Weighted cluster bounds for the Kondo lattice model on the square lattice with flux π at n = 5/6

Spin-½ electrons move on an infinite two-dimensional lattice with sites A and B in each cell. Each site i also has a localized spin ½, labelled i′. Each cell's bonds, with the far end's cell offset in brackets, are of two types:
  α: A–B, B–A(1,0), with t = 1
  β: A–A(0,1), with t = 1; B–B(0,1), with t = −1
Each site has four bonds.

  H = −Σ_bonds t T_ij + Σ_sites J_K S_i·S_i′,

with T_ij = Σ_σ (c†_iσ c_jσ + h.c.), n_i = n_i↑ + n_i↓ and S_i the spin at i. Here J_K = 1.5. There are n = 5/6 electrons per site, or 5/3 per cell, and e is the ground-state energy per site. How well do clusters of 2 to 5 sites, and stars, bound e from below?

Bounds are rounded outwards (lower ones down, upper ones up), and levels are rounded down unless marked “about”. Unless stated otherwise, gaps and percentages come from the printed numbers.

Single bonds. Sharing each site's terms equally among its bonds writes H − μ Σ n_i, with μ = −3.3, as a sum of two-site operators h.
  α, 2 per cell: h = −T_12 + 0.375(S_1·S_1′ + S_2·S_2′) + 0.825(n_1 + n_2). With N = 0 to 4 electrons the lowest levels are 0, 117/160 − 0.0625√313 ≥ −0.3745, −0.3821, 381/160 − 0.0625√313 ≥ 1.2755 and 3.3.
  β, 2 per cell: the same h as α.
A cell has ⟨Σ n_i⟩ = 5/3, so e ≥ [2 × (−0.3821) + 2 × (−0.3821) − 3.3 × 5/3]/2 = −3.5142.

Stars. Give each site its own terms, with μ = −0.5, and half of each of its bonds. Its neighbours then enter through a single orbital 2, with hopping ½√(Σt²).
  Σt² = 4 × 1², so h = −T_12 + 1.5 S_1·S_1′ + 0.5 n_1, with lowest levels 0, −0.3125 − 0.0625√281 ≥ −1.3602, −1.7038, 0.1875 − 0.3125√17 ≥ −1.1010 and 1 for N = 0 to 4.
So e ≥ [2 × (−1.7038) − 0.5 × 5/3]/2 ≥ −2.1205.

Upper bounds come from trial states. Uncorrelated sites, filled at random so as to minimize just the on-site terms, have energy −0.9375. A Fermi sea among frozen local spins (hardly any net spin) gives e ≤ −1.7941. Separate strips holding 3/4 of the bonds, in matrix-product states of bond dimension 50, give e ≤ −1.7059. A gap is the distance from a lower bound to −1.7941, relative to the energy −0.9375 + 1.7941 = 0.8566 gained over the uncorrelated sites.

Anderson's clusters. Averaging a ground state over the lattice's symmetries keeps its energy and gives equivalent terms equal means. All sites are equivalent. Symmetries may change signs of c, so within a type a hopping on a bond of opposite t counts with a minus sign. So if a cluster operator h has the same total coefficient, for each type of term, as one cell of H − μ Σ n_i, then 2e − (5/3)μ = ⟨h⟩, which is at least the lowest level λ of h over all sectors of particle number and Sᶻ. Each bound has its own best μ, and a cluster's means refer to a mixture of the lowest states of h with the right density. The table gives the lower bound on e when each total is shared equally, and when the shares are optimized. Sites are named by position, so B10 is site B of cell (1,0).
row | sites | shape | bonds | largest sector | equal weights | optimized | gap | seconds
(a) | A00 B00 A01 | path | 1α 1β | 56 | −3.0145 | −2.8828 | 127% | <0.1
(b) | A00 B00 A01 B01 | 4-ring | 2α 2β | 346 | −2.5754 | −2.5754 | 91% | 0.1
(c) | A00 B00 B01 A10 | star | 2α 1β | 346 | −2.8340 | −2.5262 | 85% | 0.3
(d) | A00 B00 A01 B01 A02 | 4-ring, one dangling site | 2α 3β | 2252 | −2.6738 | −2.4711 | 79% | 4
(e) | B00 A01 B01 B02 A11 | star | 2α 2β | 2252 | −2.5068 | −2.1196 | 38% | 2
With equal weights (d) loses to some smaller cluster. At equal size, optimized (c) beats (b) and (e) beats (d) despite having fewer bonds.

Number the sites as listed, from 1. Row (a) has bonds α 12, β 13. Its optimized weights, at μ = −0.53, round to
  h = −2 T_12 − 2 T_13 + 3 S_1·S_1′ + 1.06 n_1.
With 0, 1, 2, … electrons the lowest levels are about 0.00, −3.49, −4.882, −4.882, −4.882, −2.81, 2.12. The proved minimum gives e ≥ [−4.8822 − 0.53 × 5/3]/2 ≥ −2.8828.

Row (c) has bonds α 12 24, β 23. Its optimized weights, at μ = −0.58, round to
  h = −2(T_12 + T_24)/2 + 2 T_23 + 2.77 S_2·S_2′ + 0.23 S_3·S_3′ + 1.03 n_2 + 0.13 n_3.
The levels are about 0.00, −3.00, −4.086, −4.086, −4.086, −4.083, −4.00, −2.16, 2.32. The proved minimum gives e ≥ [−4.0864 − 0.58 × 5/3]/2 ≥ −2.5266. A separate certificate, not shown, has less rounded coefficients, and its own minimum over all particle numbers gives −2.5262.

Row (e) has bonds α 23 35, β 13 34. In its certificate, at μ = −0.43, h is the sum over rows of the coefficient times the average of the operators.
operators | equal share | mean at equal shares (uncertified) | optimized coefficient, rounded
S_i·S_i′, total 3:
  S_1·S_1′, S_4·S_4′ | 2/5 | −0.45 | 0
  S_2·S_2′, S_5·S_5′ | 2/5 | −0.45 | 0
  S_3·S_3′ | 1/5 | −0.04 | 3
n_i, total 0.86:
  n_1, n_4 | 2/5 | 0.80 | 0
  n_2, n_5 | 2/5 | 0.80 | 0
  n_3 | 1/5 | 0.97 | 0.86
The terms that leave no choice add −2(T_23 + T_35)/2 − 2(−T_13 − T_34)/2.
The levels are about 0.00, −2.81, −3.523, −3.523, −3.523, −3.523, −3.523, −3.523, −3.523, −2.37, 1.72. The proved minimum gives e ≥ [−3.5226 − 0.43 × 5/3]/2 ≥ −2.1197. Keeping more decimals of the minimum gives −2.1196. Equal weights let ⟨S_3·S_3′⟩ exceed ⟨S_2·S_2′⟩ by 0.41, and the optimum brings both to about −0.23.

Reweighting (e) gains 0.3872, or 54% of its gap at equal weights. By the unrounded bounds of separate runs, reweighting only S_i·S_i′ gives 91% of that gain and only n_i gives 5%.

The gap 0.3255 of (e) splits among the terms of H by the difference of their uncertified means (each T as on the first bond of its type):
term | coefficient per site | mean in the bound | in the best trial state | part of the gap
T_ij on α bonds | −1 | 0.8875 | 0.8538 | 0.034
T_ij on β bonds | −1 | 0.8875 | 0.8773 | 0.010
S_i·S_i′ | 1.5 | −0.2297 | −0.0420 | 0.282

Result: −2.1196 ≤ e ≤ −1.7941, a gap of 38%. The lower bound comes from row (e), as worked above.